A gap from dropping squares of the density: one C–C σ bond and two unpaired electrons of triplet cyanocarbene with its C2–C3 bond stretched to 1.50 Å

Triplet cyanocarbene (C₂HN, SMILES N#C[CH], with its heavy atoms numbered from the left), with its C2–C3 bond stretched from 1.27 to 1.50 Å. It lies along z. We keep 4 electrons in 4 localized ROHF/cc-pVDZ orbitals of the triplet, and freeze the other 16. Filled in the mean field: 1 = σ(C2–C3). Half filled: 2 = px(C3), 3 = py(C3). Empty: 4 = σ*(C2–C3).
H = Σ h_pq E_pq + ½ Σ (pq|rs) (E_pq E_rs − δ_qr E_ps), where E_pq = a†_p↑ a_q↑ + a†_p↓ a_q↓. It is defined by these rounded integrals, in millihartree, with h_pq = h_qp and (pq|rs) = (qp|rs) = (rs|pq). Any others are small, and are set to zero.
h11 = −2476, h22 = −1768, h33 = −1768, h44 = −1500, h14 = 150
(11|11) = 695, (11|22) = 463, (11|33) = 463, (11|44) = 672, (22|22) = 517, (22|33) = 468, (22|44) = 482, (33|33) = 517, (33|44) = 482, (44|44) = 701
(12|12) = 44, (13|13) = 44, (14|14) = 157, (23|23) = 25, (24|24) = 31, (34|34) = 31
(11|14) = 5, (22|14) = −93, (33|14) = −93
(12|24) = −31, (13|34) = −31

The aim is a proved window on the lowest triplet level of one symmetry, with a gap that comes from an operator below H whose levels can be written down. The exact low levels and their states were computed first, by diagonalization. No proof relies on them, but they were used to pose the problem, and help to choose the symmetry, where to start and when to stop. A ket such as |uudu⟩ is the normalized, spin-adapted configuration with those occupations n1, n2, …, where u and d are single electrons that raise and lower the running spin by ½ (Condon–Shortley phases, creators in orbital order). Numbers are shown rounded, so 0.00 need not be exactly zero, and bounds are rounded outwards. Any number whose inputs aren't all shown comes from unrounded values, and a list of the lowest or largest may stop within a tie.

Setting up
Every term of H conserves the parity of n2 and of n3. E₁ ≤ E₂ ≤ … are the levels of H on the 5 triplet configurations of 4 electrons with n2 odd and n3 odd.
Measure energies from ⟨2uu0|H|2uu0⟩ = 2h11 + h22 + h33 + (11|11) + 2(11|22) + 2(11|33) + (22|33) − (12|12) − (13|13) − (23|23) = −2·2476 − 1768 − 1768 + 695 + 2·463 + 2·463 + 468 − 44 − 44 − 25 = −5586. The mean field of |2uu0⟩, F_pq = h_pq + Σ_r n_r [(pq|rr) − ½(pr|rq)], has F11 = −899, F22 = −172, F33 = −172 and F44 = 620.
The diagonal energies:
  |2uu0⟩ at 0
  ⟨uudu|H|uudu⟩ = F44 − F11 − (11|44) − ½(12|12) + (13|13) + (1/6)(14|14) + 1.5(23|23) − ⅓(24|24) + (1/6)(34|34) = 620 + 899 − 672 − ½·44 + 44 + (1/6)·157 + 1.5·25 − ⅓·31 + (1/6)·31 = 927.5 (σ → σ*)
  ⟨uduu|H|uduu⟩ = F44 − F11 − (11|44) + 1.5(12|12) + ½(14|14) + ½(23|23) − ½(34|34) = 620 + 899 − 672 + 1.5·44 + ½·157 + ½·25 − ½·31 = 988.5
  ⟨uuud|H|uuud⟩ = F44 − F11 − (11|44) − ½(12|12) − ½(13|13) + (4/3)(14|14) + (5/6)(24|24) + (5/6)(34|34) = 620 + 899 − 672 − ½·44 − ½·44 + (4/3)·157 + (5/6)·31 + (5/6)·31 = 1064
  |0uu2⟩ at 2060

A trial state for E₁
Let ψ be the normalized lowest state in a trial space of selected configurations, with the mean μ (an upper bound), the residual r = (H − μ)ψ and the variance σ² = |r|². Select |2uu0⟩. Then μ = 0.0 and σ² = 28500. Adding a configuration f, with residual r and Δ = H_ff − μ, should lower μ by the second-order gain √(Δ²/4 + r²) − Δ/2 ≈ r²/Δ. Each addition cancels its share of σ², but brings new residuals.
Candidates to add:
  |uuud⟩: r = −36, Δ = 1064, gain 1.2, share 4.5%
  |uduu⟩: r = 43.8, Δ = 988.5, gain 1.9, share 7%
  |0uu2⟩ (σ² → σ*²): r = 157, Δ = 2060, gain 12, share 86.5%
Add |0uu2⟩, the best one of these for μ. Then μ = −11.897 and σ² = 4420. Instead, |uuud⟩ gives μ = −1.2, σ² = 27900; |uduu⟩ gives μ = −1.9, σ² = 27400. If the first level is E and the second is at least β > μ, then ⟨(H − E)(H − β)⟩ ≥ 0 gives Temple's bound E ≥ μ − σ²/(β − μ), whose last term is the loss.

Dropping every square
For any occupations ν, put ρ_pp = n_p − ν_p and, for p < q, ρ_pq = E_pq + E_qp. With a and b running over these pairs, H = c + Σ u_a ρ_a + W, where W = ½ Σ (a|b) ρ_a ρ_b and u_pq = h_pq + Σ_r [ν_r (pq|rr) − ½(pr|rq)]. Any part of W with a positive definite matrix is a sum of squares and can be dropped, as in Onsager's argument.
Take ν from |2uu0⟩, so that u_pq = F_pq + ½ Σ_r (ν_r − 1)(pr|rq):
  u11 = −899 + ½(695 − 157) = −630
  u22 = −172 + ½(44 − 31) = −165.5
  u33 = −172 + ½(44 − 31) = −165.5
  u44 = 620 + ½(157 − 701) = 348
  u14 = 2.5
There W has the mean ½ Σ (pq|pq)⟨ρ_pq²⟩ = ½·44 + ½·44 + 157 + ½·31 + ½·31 = 232, so c = −232. The matrix (a|b) is positive definite, by an exact check, so W ≥ 0. That leaves the one-electron operator 1359 + Σ u_pq E_pq. Rotating the orbitals within each symmetry to diagonalize u turns its diagonal into −630.0, −165.5, −165.5 and 348.0. The lowest fillings in this sector:
  2110, one triplet: 1359 − 2·630.0 − 165.5 − 165.5 = −232.0
  1111, three triplets: −232.0 + 630.0 + 348.0 = 746.0
  0112, one triplet: −232.01 + 2·630.0 + 2·348.0 = 1724.0
So E₁ ≥ −233 and E₂ ≥ 746. With β = 746, E₁ ≥ −11.897 − 4420/758 = −17.8.

Keeping the Coulomb terms
For a diagonal bound, keep back C = ½κ Σ (pp|qq) ρ_pp ρ_qq − ½η Σ ρ_pp² from W, and borrow ½ε ρ_pq² for each p < q, with ε large enough that the rest is positive definite given Σ ρ_pp = 0. Since ρ_pq is at most m = 2 − |n_p + n_q − 2| in size, H is at least the diagonal B = c + Σ u_pp ρ_pp + C − Σ |u_pq| m − ½ε Σ m². Scan 21 pairs of κ and η. With β for level 2 of B, these rows have the best pair and some others:
  κ = 0 and η = 0: ε = 0, β = 741
  κ = 0.5 and η = 0: ε = 0, β = 754
  κ = 0.5 and η = 5: ε = 0, β = 749
  κ = 0.5 and η = 10: ε = 0, β = 744
  κ = 0.5 and η = 20: ε = 0, β = 734
  κ = 0.5 and η = 40: ε = 0, β = 714
  κ = 0.8 and η = 0: ε = 39.5, β = 288
With κ = 0.5 and η = 0, an exact check allows ε = 0, and B is lowest in this sector for these occupations:
  2110, one triplet: −232 + 0 + 0 − 5 + 0 = −237
  1111, three triplets: −232 + 978 + 13 − 5 + 0 = 754
  0112, one triplet: −232 + 1956 + 52 − 5 + 0 = 1771
So E₁ ≥ −237 and E₂ ≥ 754. With β = 754, E₁ ≥ −11.897 − 4420/766 = −17.7.
Keeping squares within bonds was also tried, and gives β = 327 (computed), so it isn't used.

Improving the trial state for E₁
Candidates to add:
  |uuud⟩: r = −0.997·36 − 0.076·30 = −38, Δ = 1076, gain 1.3, share 33%
  |uudu⟩: r = 0.997·25.3 + 0.076·27 = 27.3, Δ = 939, gain 0.79, share 17%
  |uduu⟩: r = 0.997·43.84 + 0.076·47 = 47.3, Δ = 1000, gain 2.2, share 51%
Add |uuud⟩ and |uduu⟩, the best two of these for the window. Then μ = −15.84 and σ² = 727. So E₁ ≥ −15.84 − 727/770 = −16.79. Stop short of the aim, a window of at most 0.2 on E₁, as at most two more configurations could mix in.

Result
So E₁ lies in [−16.79, −15.84], a window of 0.95. Diagonalization gives E₁ = −16.618 and E₂ = 897 (computed).
Temple's loss with each β, for the states with σ² = 4420 and 727:
  no squares kept, β = 746: 5.8 and 0.95
  Coulomb terms, β = 754: 5.8 and 0.94
  the exact E₂, β = 897: 4.9 and 0.80

A second case: 4 electrons in 4 orbitals of triplet cyanocarbene with its C2–C3–H angle at 155°

Triplet cyanocarbene (C₂HN, SMILES N#C[CH], with its heavy atoms numbered from the left), with its C2–C3–H angle set to 155°. It lies in the xy plane. Bond lengths in Å: C3–H 1.05. We keep 4 electrons in 4 localized ROHF/6-31G* orbitals of the triplet, and freeze the other 16. Filled in the mean field: 1 = σ(C3–H). Half filled: 2 = p(N) − p(C3), 3 = pz(N) − pz(C3). Empty: 4 = σ*(C3–H).
Now H has these integrals:
h11 = −2341, h22 = −1687, h33 = −1633, h44 = −1331, h12 = −26, h14 = −181, h24 = −18
(11|11) = 711, (11|22) = 441, (11|33) = 427, (11|44) = 661, (22|22) = 494, (22|33) = 426, (22|44) = 420, (33|33) = 456, (33|44) = 407, (44|44) = 677
(12|12) = 40, (13|13) = 38, (14|14) = 154, (23|23) = 24, (24|24) = 25, (34|34) = 22
(11|12) = −10, (11|14) = 22, (11|24) = 23, (22|12) = 27, (22|14) = 92, (22|24) = 1, (33|12) = 8, (33|14) = 90, (33|24) = −7, (44|12) = −16, (44|14) = −21, (44|24) = 22
(12|14) = 16, (12|24) = 21, (13|23) = 9, (13|34) = 25, (14|24) = −18, (23|34) = 5

The aim is a proved window on the lowest triplet level of one symmetry, with a gap that comes from an operator below H whose levels can be written down. Again the exact levels and states were used to pose the problem, and help to choose the symmetry, where to start, which bounds to try or keep and when to stop.

Setting up
Every term of H conserves the parity of n3. E₁ ≤ E₂ ≤ … are the levels of H on the 9 triplet configurations of 4 electrons with n3 odd.
Measure energies from ⟨2uu0|H|2uu0⟩ = 2h11 + h22 + h33 + (11|11) + 2(11|22) + 2(11|33) + (22|33) − (12|12) − (13|13) − (23|23) = −2·2341 − 1687 − 1633 + 711 + 2·441 + 2·427 + 426 − 40 − 38 − 24 = −5231. The mean field of |2uu0⟩ has F11 = −801, F22 = −184, F33 = −175, F44 = 640.5 and F12 = −19, with the rest at most 3 in size.
The lowest diagonal energies:
  |2uu0⟩ at 0
  ⟨u2u0|H|u2u0⟩ = F22 − F11 + ½(22|22) − (11|22) + ½(12|12) − ½(13|13) + ½(23|23) = −184 + 801 + ½·494 − 441 + ½·40 − ½·38 + ½·24 = 436
  ⟨20uu|H|20uu⟩ = F44 − F22 + ½(22|22) − (22|44) + ½(23|23) + ½(24|24) − ½(34|34) = 640.5 + 184 + ½·494 − 420 + ½·24 + ½·25 − ½·22 = 665
  |uudu⟩ at 855.5, |uduu⟩ at 918.5, |uuud⟩ at 986

A trial state for E₁
Select |2uu0⟩. Then μ = 0.0 and σ² = 26400.
Candidates to add:
  |uuud⟩: r = 26.56, Δ = 986, gain 0.715, share 3%
  |uduu⟩: r = −31, Δ = 918.5, gain 1.05, share 4%
  |0uu2⟩ (σ² → σ*²): r = 154, Δ = 1935, gain 12, share 90%
Add |0uu2⟩, the best one of these for μ. Then μ = −12.18 and σ² = 3190. Instead, |uuud⟩ gives μ = −0.7, σ² = 26600; |uduu⟩ gives μ = −1.1, σ² = 25600.

Dropping every square
Take ν from |2uu0⟩, so that u_pq = F_pq + ½ Σ_r (ν_r − 1)(pr|rq):
  u11 = −801 + ½(711 − 154) = −522.5
  u22 = −184 + ½(40 − 25) = −176.5
  u33 = −175 + ½(38 − 22) = −167
  u44 = 640.5 + ½(154 − 677) = 379
  u14 = 0 + ½(22 + 21) = 21.5
  u12 = −15
There W has the mean ½ Σ (pq|pq)⟨ρ_pq²⟩ = ½·40 + ½·38 + 154 + ½·25 + ½·22 = 216.5, so c = −216.5. The matrix (a|b) is positive definite, by an exact check, so W ≥ 0. That leaves the one-electron operator 1172 + Σ u_pq E_pq. Rotating the orbitals within each symmetry to diagonalize u turns its diagonal into −523.7, −175.9, −167.0 and 379.5. The lowest fillings in this sector:
  2110, one triplet: 1172 − 2·523.66 − 175.9 − 167.0 = −218.2
  1210, one triplet: −218.2 + 523.7 − 175.9 = 129.6
  2011, one triplet: −218.2 + 175.9 + 379.5 = 337.2
So E₁ ≥ −219 and E₂ ≥ 129. With β = 129, E₁ ≥ −12.18 − 3190/141.2 = −34.8.

Keeping squares within bonds
To keep more, split the orbitals into pieces, and keep back from W some squares within single pieces. Borrow ½ε ρ_pq² for each pair across pieces, with ε the least whole number that makes the rest positive definite given Σ ρ_pp = 0. For such a pair u ρ_pq − ½ε ρ_pq² ≥ −(|u| + ε) m, where m can be n_p + n_q, 2 or 4 − n_p − n_q, and we take these for ν_p + ν_q below, at and above 2. What remains is a sum of independent pieces, whose levels add.
The pieces are (1,4), orbital 2 and orbital 3. With nothing kept, ε = 0 and level 2 is β = 108, with one electron in (1,4) and two electrons in orbital 3. Each round scans a grid of multiples for each square, and a grid of changes to all of them at once. Each row is the best of one scan.
Changing these multiples of squares, with any others as they were (a negative one is borrowed):
  45(ρ14 − 0.1(ρ44 − ρ11))²: ε = 0, β = 154
  75(ρ11 + ρ44)²: ε = 2, β = 167
  10ρ22²: ε = 0, β = 108
  10ρ33²: ε = 0, β = 114
  40(ρ14 − 0.1(ρ44 − ρ11))², 10(ρ11 + ρ44)², 10ρ22² and 10ρ33²: ε = 0, β = 169
Keep 40(ρ14 − 0.1(ρ44 − ρ11))², 10(ρ11 + ρ44)², 10ρ22² and 10ρ33². Level 2 then has one electron in (1,4) and two electrons in orbital 3.
Changing these multiples of squares:
  45(ρ14 − 0.1(ρ44 − ρ11))²: ε = 0, β = 174
  50(ρ11 + ρ44)²: ε = 0, β = 209
  25ρ22²: ε = 0, β = 169
  25ρ33²: ε = 0, β = 175
  45(ρ14 − 0.1(ρ44 − ρ11))², 20(ρ11 + ρ44)², 20ρ22² and 20ρ33²: ε = 2, β = 178
Keep 50(ρ11 + ρ44)². Level 2 then has one electron in (1,4) and two electrons in orbital 3.
Changing these multiples of squares:
  45(ρ14 − 0.1(ρ44 − ρ11))²: ε = 0, β = 214
  25(ρ11 + ρ44)²: ε = 0, β = 184
  0ρ22²: ε = 0, β = 205
  25ρ33²: ε = 0, β = 215
Keep 25ρ33². Level 2 then has one electron in (1,4) and two electrons in orbital 2. Another round finds nothing worth keeping.
Keeping 40(ρ14 − 0.1(ρ44 − ρ11))² + 50(ρ11 + ρ44)² + 10ρ22² + 25ρ33², an exact check allows ε = 0. The pairs across pieces take c to −231.5 and the u_pp to −507.5, −161.5, −167 and 379. Each piece's levels, for 0, 1, 2, … electrons:
  (1,4): 1217; 598, 1488; singlets 76, 1048, 1863 and triplet 888; 469, 1359; 960
  orbital 2: 171.5; 0; −151.5
  orbital 3: 192; 0; −142
The lowest sums that can be a triplet:
  nothing excited: −231.5 + 76 + 0 + 0 = −155.5
  one electron in (1,4) and two electrons in orbital 2: −231.5 + 597.9 − 151.5 + 0 = 214.9
  one electron in (1,4) and two electrons in orbital 3: −231.5 + 597.9 + 0 − 142 = 224.4
So E₁ ≥ −156 and E₂ ≥ 214. With β = 214, E₁ ≥ −12.18 − 3190/226 = −26.3.

Keeping the Coulomb terms
Scan 21 pairs of κ and η. With β for level 2 of B, these rows have the best pair and some others:
  κ = 0 and η = 0: ε = 0, β = 93
  κ = 0.5 and η = 5: ε = 1, β = 163
  κ = 0.5 and η = 10: ε = 0.5, β = 161
  κ = 0.5 and η = 20: ε = 0, β = 154
  κ = 0.5 and η = 40: ε = 0, β = 134
  κ = 0.8 and η = 5: ε = 82.5, β = −357
  κ = 1 and η = 5: ε = 1977, β = −23084
With κ = 0.5 and η = 5, an exact check allows ε = 1, and B is lowest in this sector for these occupations:
  2110, one triplet: −216.5 + 0 + 0 − 58 − 6 = −280.5
  1210, one triplet: −216.5 + 346 + 75.75 − 36.5 − 6 = 162.75
  2011, one triplet: −216.5 + 555.5 + 77.75 − 51.5 − 6 = 359.25
So E₁ ≥ −281 and E₂ ≥ 162. With β = 162, E₁ ≥ −12.18 − 3190/174.2 = −30.5.

Giving the squares back to the lowest configurations
On |2uu0⟩, |u2u0⟩ and |20uu⟩, B is −280.5, 163 and 359, whereas H_ff is 0, 436 and 665. On the rest, B ≥ 611. Of four such sets of lowest configurations that were tried, this one best combines a wide gap with a small matrix.
Let i and j run over a model space, and on the span of the other configurations let H be at least a diagonal matrix with entries b_f > e. Completing the square in their amplitudes folds them into the effective Hamiltonian M_ij = H_ij − Σ_f H_if H_fj/(b_f − e) (Löwdin's partitioning). As H − e has no more negative eigenvalues than M − e, and M falls as e rises, level k is at least the lesser of e and M's k-th eigenvalue.
Fold into |2uu0⟩, |u2u0⟩ and |20uu⟩, with b_f = B_f and e = 425. This e is a round value near the best one, which was found numerically. The largest terms:
  |uuud⟩: couplings 27, 1.2, 21; H_ff = 986, b_f − e = 186.5
  |uduu⟩: couplings −31, −27, −56; H_ff = 918.5, b_f − e = 186.5
  |u0u2⟩: couplings 18, 25, −90; H_ff = 1621, b_f − e = 876
  |02uu⟩: couplings 16, −47, 40; H_ff = 1415, b_f − e = 645
  |0uu2⟩: couplings 154, 18, 16; H_ff = 1935, b_f − e = 1143.5
Then:
  M11 = 0 − 154²/1143.5 − 31²/186.5 − 27²/186.5 − … = −33
  M22 = 436 − 27²/186.5 − 47²/645 − 25²/876 − … = 427
  M33 = 665 − 56²/186.5 − 90²/876 − 40²/645 − … = 634
  M13 = 0 − 31·56/186.5 − 27·21/186.5 − 154·16/1143.5 + … = −14
  M12 = 1 − 31·27/186.5 − 154·18/1143.5 + 16·47/645 + … = −5
M's lower triangle:
  |2uu0⟩: −33
  |u2u0⟩: −5, 427.5
  |20uu⟩: −14, 18, 634
Its eigenvalues are −33, 426 and 636. So E₂ ≥ 425. With β = 425, E₁ ≥ −12.18 − 3190/437 = −19.5.

Improving the trial state for E₁
Candidates to add:
  |uuud⟩ (σ → σ*): r = 0.997·26.6 + 0.079·76 = 32.5, Δ = 998, gain 1.1, share 33%
  |uudu⟩: r = −0.9969·21.23 − 0.079·3.67 = −21.45, Δ = 868, gain 0.53, share 14%
  |uduu⟩: r = −0.997·31 − 0.079·0.71 = −31, Δ = 931, gain 1.0, share 30%
  |u0u2⟩: r = 0.997·18 + 0.079·41 = 21, Δ = 1633, gain 0.27, share 14%
  |02uu⟩: r = 0.997·16 + 0.079·2 = 16, Δ = 1427, gain 0.18, share 8%
Add all but |02uu⟩, the best four of these for the window. Then μ = −15.38 and σ² = 286. So E₁ ≥ −15.377 − 286/440 = −16.03.

Result
So E₁ lies in [−16.03, −15.37], a window of 0.66. Diagonalization gives E₁ = −15.589 and E₂ = 429 (computed).
Temple's loss with each β, for the states with σ² = 3190 and 286:
  no squares kept, β = 129: 23 and 2.0
  squares within bonds, β = 214: 14 and 1.2
  Coulomb terms, β = 162: 18 and 1.6
  folding, β = 425: 7.3 and 0.65
  the exact E₂, β = 429: 7.2 and 0.64